Lowest level of a polyomino of 13 squares with free and hard walls

A B C ·
D E F ·
G H I J
K L M ·

In the union of these 13 unit squares, a particle has the energy ∫|∇ψ|² + ∮αψ², so that ∂ψ/∂n + αψ = 0 on the boundary. Here α = ∞ (hard, ψ = 0) along the left of ADGK; and α = 0 (free, or Neumann) on every other wall. Bound the lowest eigenvalue λ, in the continuum. How does λ respond to a change of one wall?

Bounds are rounded outwards (lower ones down, upper ones up). Gaps come from the printed bounds.

Along a straight run of squares, the energy per unit probability is at least the lowest level of an interval with the same length and end coefficients.

direction | runs | length | α at the ends | level ≥
along x | ABC, DEF, KLM | 3 | 0, ∞ | 0.2741
along x | GHIJ | 4 | 0, ∞ | 0.1542
along y | ADGK, BEHL, CFIM | 4 | 0, 0 | 0
along y | J | 1 | 0, 0 | 0

No square's two runs are cheaper than G's, so slicing gives λ ≥ 0.1542.

From above, try a piecewise bilinear ψ with these corner values:

 0  4  7  8  ·
 0  4  7  8  ·
 0  4  7  9 10
 0  4  7  9 10
 0  4  7  8  ·

Summed over A to M, ∫|∇ψ|² = (96 + 54 + 6 + 96 + 54 + 16 + 96 + 54 + 24 + 6 + 96 + 54 + 16)/6 = 334/3 and ∫ψ² = (192 + 1116 + 2028 + 192 + 1116 + 2170 + 192 + 1116 + 2316 + 3252 + 192 + 1116 + 2170)/36 = 4292/9. So λ ≤ 501/2146 ≤ 0.2335.

Hersch's method gives each shared edge its own number p, and adds p∫ψ² over that edge to the energy on one side and −p∫ψ² on the other, which changes nothing in total. Each square then separates into intervals with these Robin coefficients at their ends (α at walls), and λ is at least the lowest square's level. The table gives each interval's two coefficients and its ground state, with rounded constants and coordinates measured within the square, and adds up the exact levels, each rounded down.

square | x ends: ground state | y ends: ground state | level ≥
A | (∞, −0.915): sin(0.501x) | (−0.024, 0): cosh(0.156(1−y)) | 0.2507 − 0.0242 = 0.2265
B | (0.915, −0.308): sin(0.519x + 0.52) | (−0.043, 0): cosh(0.209(1−y)) | 0.2696 − 0.0437 = 0.2259
C | (0.308, 0): cos(0.528(1−x)) | (−0.052, 0): cosh(0.230(1−y)) | 0.2788 − 0.0530 = 0.2258
D | (∞, −0.922): sin(0.480x) | (−0.028, 0.024): cosh(0.0684(1−y) + 0.37) | 0.2303 − 0.0047 = 0.2256
E | (0.922, −0.347): sin(0.462x + 0.46) | (−0.029, 0.043): cos(0.113y + 0.25) | 0.2135 + 0.0126 = 0.2261
F | (0.347, 0): cos(0.557(1−x)) | (−0.128, 0.052): cosh(0.291(1−y) + 0.18) | 0.3103 − 0.0848 = 0.2255
G | (∞, −0.928): sin(0.461x) | (−0.014, 0.028): cos(0.116y + 0.12) | 0.2129 + 0.0135 = 0.2264
H | (0.928, −0.35): sin(0.460x + 0.46) | (−0.014, 0.029): cos(0.121y + 0.12) | 0.2118 + 0.0145 = 0.2263
I | (0.35, −0.245): sin(0.136x + 0.37) | (0.084, 0.128): cos(0.456y − 0.18) | 0.0185 + 0.2078 = 0.2263
J | (0.245, 0): cos(0.476(1−x)) | (0, 0): 1 | 0.2262
K | (∞, −0.928): sin(0.461x) | (0, 0.014): cos(0.118y) | 0.2129 + 0.0139 = 0.2268
L | (0.928, −0.35): sin(0.460x + 0.46) | (0, 0.014): cos(0.118y) | 0.2118 + 0.0139 = 0.2257
M | (0.35, 0): cos(0.559(1−x)) | (0, −0.084): cosh(0.294y) | 0.3127 − 0.0865 = 0.2262

Hence λ ≥ 0.2255, set by F. Subdividing tightens this. Each row below uses the optimal p on its grid for the lower bound, and Rayleigh–Ritz with piecewise biquadratic functions for the upper one. Graded parts grow as 1:3:5:… from both ends.

parts per side | numbers p | functions | lower | upper | gap/upper | time
1 | 18 | 60 | 0.2261 | 0.2274 | 0.57% | 10 ms
2 equal | 88 | 224 | 0.22661 | 0.22717 | 0.25% | 30 ms
4 graded | 384 | 864 | 0.22693 | 0.22709 | 0.070% | 50 ms
8 graded | 1600 | 3392 | 0.227030 | 0.227071 | 0.018% | 0.2 s
16 graded | 6528 | 13440 | 0.227057 | 0.227068 | 0.0048% | 0.8 s

With a single wall changed, the same two methods give these enclosures of λ, for six of the eight walls.

wall | α | lower | upper
bottom of J | 0 → ∞ | 0.4324 | 0.4380
right of M | 0 → ∞ | 0.4188 | 0.4261
right of J | 0 → ∞ | 0.3719 | 0.3721
top of ABC | 0 → ∞ | 0.3291 | 0.3293
top of J | 0 → ∞ | 0.4460 | 0.4544
bottom of KLM | 0 → ∞ | 0.3742 | 0.3744